Zero-energy scattering off a soft barrier

(a) In three dimensions H = −∇² + V (ħ²/2m = 1), with V = 2/r + 2 for r < 1 and V = 0 beyond. The regular zero-energy solution with ℓ = 0 has the radial part 1 − a/r outside. Enclose a.
(b) The regular zero-energy solution with ℓ = 1 has the radial part r(1 − a/r³) outside. The rest is as in (a).

Bounds are rounded outwards (lower ones down, upper ones up). Gaps and percentages come from the rounded numbers as printed.

(a) Write that part as f. Then f + Kf = 1, where K takes each rⁿ in Vf to (n + 3 − rⁿ⁺²)/((n + 2)(n + 3)). K is positive for the product (f, g) = ∫Vfg r²dr, and a = (1, (1 + K)⁻¹1). The Born terms are mₖ = (1, Kᵏ1).

m₀ = (1, 1) = 1 + 2/3 = 5/3. As K ≥ 0, a ≤ 5/3 < 1.66667.

K1 = 3 − r − r²/3, so m₁ = (1, K1) = 3 + 4/3 − 2/3 − 2/15 = 53/15. Schwinger's a ≥ 2(1, g) − (g, (1 + K)g) with constant g gives a ≥ m₀²/(m₀ + m₁) = (5/3)²/(26/5) = 125/234 > 0.53418.

m₂ = (K1, K1) = 9 + 2 − 7/2 − 2/15 + 7/27 + 2/63 = 14473/1890. The same step on m₀ − a = (1, K(1 + K)⁻¹1) gives a ≤ m₀ − m₁²/(m₁ + m₂) = 5/3 − (53/15)²/(21151/1890) < 0.55109.

K²1 = 125/18 − 3r − 2r²/3 + 2r³/9 + r⁴/30, so m₃ = (K1, K²1) = 125/6 + 88/27 − 233/27 + 11/27 + 73/90 − 2/945 − 4/135 − 1/405 = 9439/567. With g spanned by 1 and K1, the matrix of 1 + K is M = [[26/5, 21151/1890], [21151/1890, 19687/810]], and b = (m₀, m₁) gives a ≥ b·M⁻¹b = 125/234 + (−607/11340)²/(315191/1428840) > 0.54717.

So 0.54717 ≤ a ≤ 0.55109, a gap of 0.72% of a itself. Numerically (uncertified) a ≈ 0.547277. On the same scale the lower bounds 0.53418 and 0.54717 miss it by 2.4% and 0.020%, and the upper bounds 1.66667 and 0.55109 by 205% and 0.70%. The partial sums of the Born series Σ(−1)ᵏmₖ are 1.67, −1.87, 5.79 and −10.9, and it diverges, since its terms have begun to grow.

(b) Write that part as rf. Then f + Kf = 1, where K takes each rⁿ in Vf to ((n + 5)/3 − rⁿ⁺²)/((n + 2)(n + 5)). K is positive for the product (f, g) = (1/3)∫Vfg r⁴dr, and a = (1, (1 + K)⁻¹1).

m₀ = (1, 1) = 1/6 + 2/15 = 3/10. As K ≥ 0, a ≤ 3/10 = 0.3.

K1 = 1 − r/2 − r²/5, so m₁ = (1, K1) = 1/6 + 1/15 − 7/90 − 2/105 = 43/315. Schwinger's a ≥ 2(1, g) − (g, (1 + K)g) with constant g gives a ≥ m₀²/(m₀ + m₁) = (3/10)²/(55/126) = 567/2750 > 0.2061818.

m₂ = (K1, K1) = 1/6 − 23/180 + 1/210 + 1/50 + 2/675 = 1259/18900. The same step on m₀ − a = (1, K(1 + K)⁻¹1) gives a ≤ m₀ − m₁²/(m₁ + m₂) = 3/10 − (43/315)²/(3839/18900) < 0.2082599.

K²1 = 29/45 − r/2 − r²/10 + 7r³/90 + r⁴/70, so m₃ = (K1, K²1) = 29/270 − 16/675 − 721/8100 + 16/675 + 703/37800 − 86/42525 − 23/13500 − 1/5775 = 619217/18711000. With g spanned by 1 and K1, the matrix of 1 + K is M = [[55/126, 3839/18900], [3839/18900, 1865627/18711000]], and b = (m₀, m₁) gives a ≥ b·M⁻¹b = 567/2750 + (−487/157500)²/(303364/58471875) > 0.2080246.

So 0.2080246 ≤ a ≤ 0.2082599, a gap of 0.11% of a itself. Numerically (uncertified) a ≈ 0.20802946. On the same scale the lower bounds 0.2061818 and 0.2080246 miss it by 0.89% and 0.0023%, and the upper bounds 0.3000000 and 0.2082599 by 44% and 0.11%. The partial sums of the Born series Σ(−1)ᵏmₖ are 0.300, 0.163, 0.230 and 0.197.